The Hartree–Fock weight in GaI, from energy moments

GaI has a bond of 2.62 Å, with z pointing from Ga to I. Ĥ is the Coulomb Hamiltonian of 10 electrons (46 more are frozen) in 8 orbitals: 10σ² 11σ² 6π⁴ 12σ² of Hartree–Fock (RHF) in def2-TZVP (whose core potential replaces a further 28 electrons, not counted in the labels), and the span of their 3 most occupied MP2 natural virtuals. Its rounded integrals define a finite-basis problem, not the continuum one. Energies are in mEh, with totals counted from E(RHF) = −2219.981 Eh. The Fock levels are 10σ −863, 11σ −494, 6π −361, 12σ −329, 7π 211 and 13σ 266. Percentages are uncertified weights of vectors in excitations i → a of the RHF determinant (only the largest are listed).

ψ is the lowest of 328 ¹A₁ states (in C₂v), with energy E₀. Bound w = |⟨Φ|ψ⟩|², for the RHF determinant Φ, from its Lanczos coefficients a_k (diagonal) and b_k, which encode its energy moments, and a sharp floor under the second level. Bounds are rounded outwards. Widths are taken from the printed bounds; other table entries, intermediate steps and diagnostics use unrounded values.

As exceptions, (V/D)², the share of the variance and the share of the slack come from the printed numbers.

The second ¹A₁ level (96% 6π → 7π), rounded down, is β = 286. A verified Cholesky factorization of Ĥ − β plus a rank-one term proves that only ψ lies below it (this step needs the whole matrix, and is not timed below). So w is Φ's whole weight below 286. These are the heaviest excitations in ψ, each with the norm V and mean energy D of its part of ĤΦ, and the first-order weight (V/D)² (all uncertified):
excitation | coupling V | energy D | (V/D)² | weight in ψ
6π² → 7π² | 93 | 874 | 0.011 | 0.0082
6π 12σ → 7π 13σ | 90 | 846 | 0.011 | 0.0076
11σ 6π → 7π 13σ | 90 | 997 | 0.0081 | 0.0054
11σ² → 7π² | 66 | 966 | 0.0047 | 0.0038
12σ² → 13σ² | 54 | 788 | 0.0047 | 0.0032

Their V² make up 79% of the variance, b₁² = 201.11². With a₁ = 0, Cantelli's inequality gives w ≥ 286²/(286² + 201.11²) ≈ 0.669. Next, a₂ = 1162.94, so the Ritz values are 581.47 ∓ √(581.47² + 201.11²) = −33.80 and 1196.74. As E₀ is below the first, averaging (Ĥ − 1196.74)² in Φ gives w ≤ (201.11² + 1196.74²)/1230.54² ≈ 0.973 (Gauss). For the other side, the pivots of the Lanczos matrix minus β start from d₁ = −286, with d₂ = 1162.94 − 286 + 201.11²/286 = 1018.4. Closing the chain with a* = β + b₂²/d₂ = 286 + 430.96²/1018.4 = 468.4 makes β an eigenvalue, with the levels −47.6, 286 and 1392.9 (Gauss–Radau) and the lowest eigenvector (1, −0.2365, 0.1975). No spectrum with these moments has less weight below β (Chebyshev–Markov–Stieltjes), so w ≥ 1/(1 + 0.2365² + 0.1975²) ≈ 0.913.

Repeating this for 8 steps (0.8 ms to find a_k and b_k), the lowest levels also enclose E₀ (Lehmann, Ritz). The last column uses the uncertified w = 0.96500:
k | a_k | b_k | d_k | a* | E₀ ≥ | E₀ ≤ | w ≥ | w ≤ | width/(1 − w)
1 | 0 | 201 | −286 | 145 | −141.5 | 0 | 0.669 | 1 | 9.5
2 | 1163 | 431 | 1018 | 468 | −47.6 | −33.7 | 0.913 | 0.973 | 1.7
3 | 2037 | 713 | 1569 | 610 | −38.3 | −36.4 | 0.956 | 0.967 | 0.31
4 | 2383 | 1066 | 1772 | 928 | −37.16 | −36.76 | 0.9632 | 0.9659 | 0.077
5 | 2213 | 1131 | 1285 | 1282 | −37.00 | −36.86 | 0.96441 | 0.96541 | 0.029
6 | 2556 | 981 | 1274 | 1041 | −36.943 | −36.905 | 0.96482 | 0.96517 | 0.010
7 | 2177 | 1010 | 1135 | 1184 | −36.930 | −36.917 | 0.96494 | 0.96508 | 0.0040
8 | 2114 | 952 | 930 | 1260 | −36.9260 | −36.9220 | 0.964981 | 0.965030 | 0.0014

At k = 3, 82% of the slack is in the lower bound, whose spectrum puts 0.015 at 286. The true second level has no weight, and the heaviest excited levels have 0.0042 at 904 (22% 10σ → 13σ), 0.0073 at 1028 (24% 6π 12σ² → 7π 13σ²) and 0.0058 at 1060 (21% 11σ² → 13σ²), uncertified. Lowering β to 125 or 28 would leave w ≥ 0.935 or 0.823. Knowing E₀ = −36.92 would give Eckart's w ≥ 286/322.92 ≈ 0.885, and Gordon's w ≤ 1/(1 + (36.92/201.11)²) ≈ 0.968, and then [0.9583, 0.9656] at k = 2, [0.9641, 0.9653] at k = 3 and [0.96479, 0.96508] at k = 4.

Varying Ga–I, with new orbitals each time:
Ga–I | b₁ | a₂ | b₂ | β | w ≥ (Cantelli) | w at k = 2 | w later | heaviest excitation
2.30 Å | 210 | 1227 | 440 | 286 | 0.650 | [0.913, 0.974] | [0.9635, 0.9666] at k = 4 | 0.91% 6π² → 7π²
2.62 Å | 201 | 1163 | 431 | 286 | 0.669 | [0.913, 0.973] | [0.9632, 0.9659] at k = 4 | 0.82% 6π² → 7π²
3.10 Å | 190 | 1113 | 434 | 274 | 0.674 | [0.909, 0.974] | [0.9622, 0.9655] at k = 4 | 1.0% 12σ 6π → 13σ 7π
3.50 Å | 187 | 1119 | 438 | 240 | 0.623 | [0.899, 0.975] | [0.9628, 0.9651] at k = 5 | 0.94% 12σ 6π → 13σ 7π
4.20 Å | 186 | 1194 | 438 | 193 | 0.517 | [0.883, 0.978] | [0.9625, 0.9670] at k = 5 | 1.1% 12σ² → 13σ²